Relaxation rate of a kinetically constrained three-state chain

In equilibrium the sites of an infinite chain independently hold 0, 1 or 2, with probabilities 1/2, 1/4 and 1/4. Site i is redrawn at rate 1 in the surroundings 0·1, 1·0, 1·1, 1·2, 2·0, 2·1 and at rate 2 in the surroundings 0·0 (the dot is site i), and is frozen otherwise. Bound the generator's gap Δ.

All bounds are rounded outwards (lower ones down, upper ones up). The percentage width comes from the printed bounds.

Minus the generator is H = Σhᵢ, where hᵢ = g(1 − average over site i), and the rate g depends on the context, which is written with a dot for that site. A site with 1 on its right is always mobile, so that string can spread to free any site, and only constants are invariant.

On 2 free sites (in parentheses) between fixed ones, the slowest blocks of H are
1(00,01,02,10,11,12,20,21,22)2: [[2,0,0,−1,0,0,−1,0,0], [0,2,0,0,−1,0,0,−1,0], [0,0,2,0,0,−1,0,0,−1], [−2,0,0,5,−1,−1,−1,0,0], [0,−2,0,−2,6,−1,0,−1,0], [0,0,−2,−2,−1,6,0,0,−1], [−2,0,0,−1,0,0,3,0,0], [0,−2,0,0,−1,0,0,3,0], [0,0,−2,0,0,−1,0,0,3]]/4, characteristic polynomial x(x − 1)⁴(4x² − 8x + 1)², eigenvalues 0, (2 − √3)/2 (×2), 1 (×4), (2 + √3)/2 (×2)
2(00,01,10,11,12,20,21)2: [[2,0,−1,0,0,−1,0], [0,2,0,−1,0,0,−1], [−2,0,5,−1,−1,−1,0], [0,−2,−2,6,−1,0,−1], [0,0,−2,−1,3,0,0], [−2,0,−1,0,0,3,0], [0,−2,0,−1,0,0,3]]/4, characteristic polynomial x(x − 1)²(16x² − 32x + 13)(4x² − 8x + 1), eigenvalues 0, (2 − √3)/2, (4 − √3)/4, 1 (×2), (4 + √3)/4, …

Upper bounds. A test function Σₓe^(ikx)uₓ gives Δ ≤ f/S, its Dirichlet form over its variance, per site. Below, [w] is 1 where the string w occurs and 0 elsewhere. For u = [222] at k = 0, f sums probability × rate × |change|² over one direction of each move that contributes: 1(2→0)22 1/256 × 1/2 × 1; 1(2→1)22 1/256 × 1/4 × 1; 22(2→0)0 1/128 × 1/2 × 1; 22(2→0)1 1/256 × 1/2 × 1; 22(2→1)0 1/128 × 1/4 × 1; 22(2→1)1 1/256 × 1/4 × 1. S is the Fourier sum of the covariances at all distances. The best few distinct bounds from each length of string, with k the best multiple of π/2 or π/3 for each u:
u | mean | covariance at distance 0, 1, … | k | S | f | Δ ≤
[0] | 1/2 | 1/4 | 0 | 1/4 | 17/64 | 17/16
[02] | 1/8 | 7/64, −1/64 | π | 9/64 | 17/128 | 17/18
[22] | 1/16 | 15/256, 3/256 | 0 | 21/256 | 3/64 | 4/7
[022] | 1/32 | 31/1024, −1/1024, −1/1024 | π/2 | 33/1024 | 11/512 | 2/3
[222] | 1/64 | 63/4096, 15/4096, 3/4096 | 0 | 99/4096 | 3/256 | 16/33
Optimizing u on 1, 2, 3, 4, 5 sites (2, 6, 18, 54, 162 parameters, 0.1 s) gives Δ ≤ 17/16, 0.535, 0.378, 0.315, 0.279 at k = 0.

Lower bounds. Let εₘ be the least nonzero level of m consecutive terms with the worst fixed boundary. Terms more than 1 apart commute, so their products are ≥ 0, and ‖h‖ ≤ 2. Squaring the block and adding its translates, as Knabe did, then gives Δ ≥ (mεₘ − 2)/(m − 1), which no length below makes positive. More flexibly, a semidefinite program makes Σᵢⱼhᵢhⱼ/(m − |i − j|) − γΣhᵢ/m + Y⊗1 − 1⊗Y ≥ 0 on the block, where Y acts on the excited states of m − 1 terms, within each class of strings that they connect. Over all translates Y cancels and only distant products are missing, so H² ≥ γH and Δ ≥ γ.
m | largest matrix | εₘ ≥ | that boundary | unknowns in Y | γ | seconds
2 | 9 | 0.1339 | 1…2 | 21 | fails (≈ −0.25) | 0.02
3 | 27 | 0.0424 | 1…2 | 294 | 0.0118 | 0.1
4 | 81 | 0.0297 | 1…2 | 3057 | 0.0145 | 7
5 | 243 | 0.0242 | 1…2 | – | not run | 0.2

What mattered at m = 3. Each version of that inequality is limited by a worst block state (uncertified), whose products at distance 0, 1, … add up to about the best γ, in units of its energy. With Y = 0 it has 18, 58, 24% of its energy on successive terms, whereas Y forces equal shares.
version | % of its energy in the leading contexts | products by distance | γ
Y = 0 | 1·2: 72, 0·0: 14, 0·1: 8, 1·0: 3, the rest: 3 | 1.141, −1.620, 0.136 | none
no products beyond distance 1 | 1·2: 75, 0·1: 11, 1·1: 7, 2·1: 5, the rest: 2 | 1.014, −1.244 | none
full | 1·2: 82, 0·1: 7, 1·1: 5, 2·1: 3, the rest: 3 | 1.0176, −1.1768, 0.1710 | 0.0118

So 0.0145 ≤ Δ ≤ 0.279, a width of 95% of the upper bound.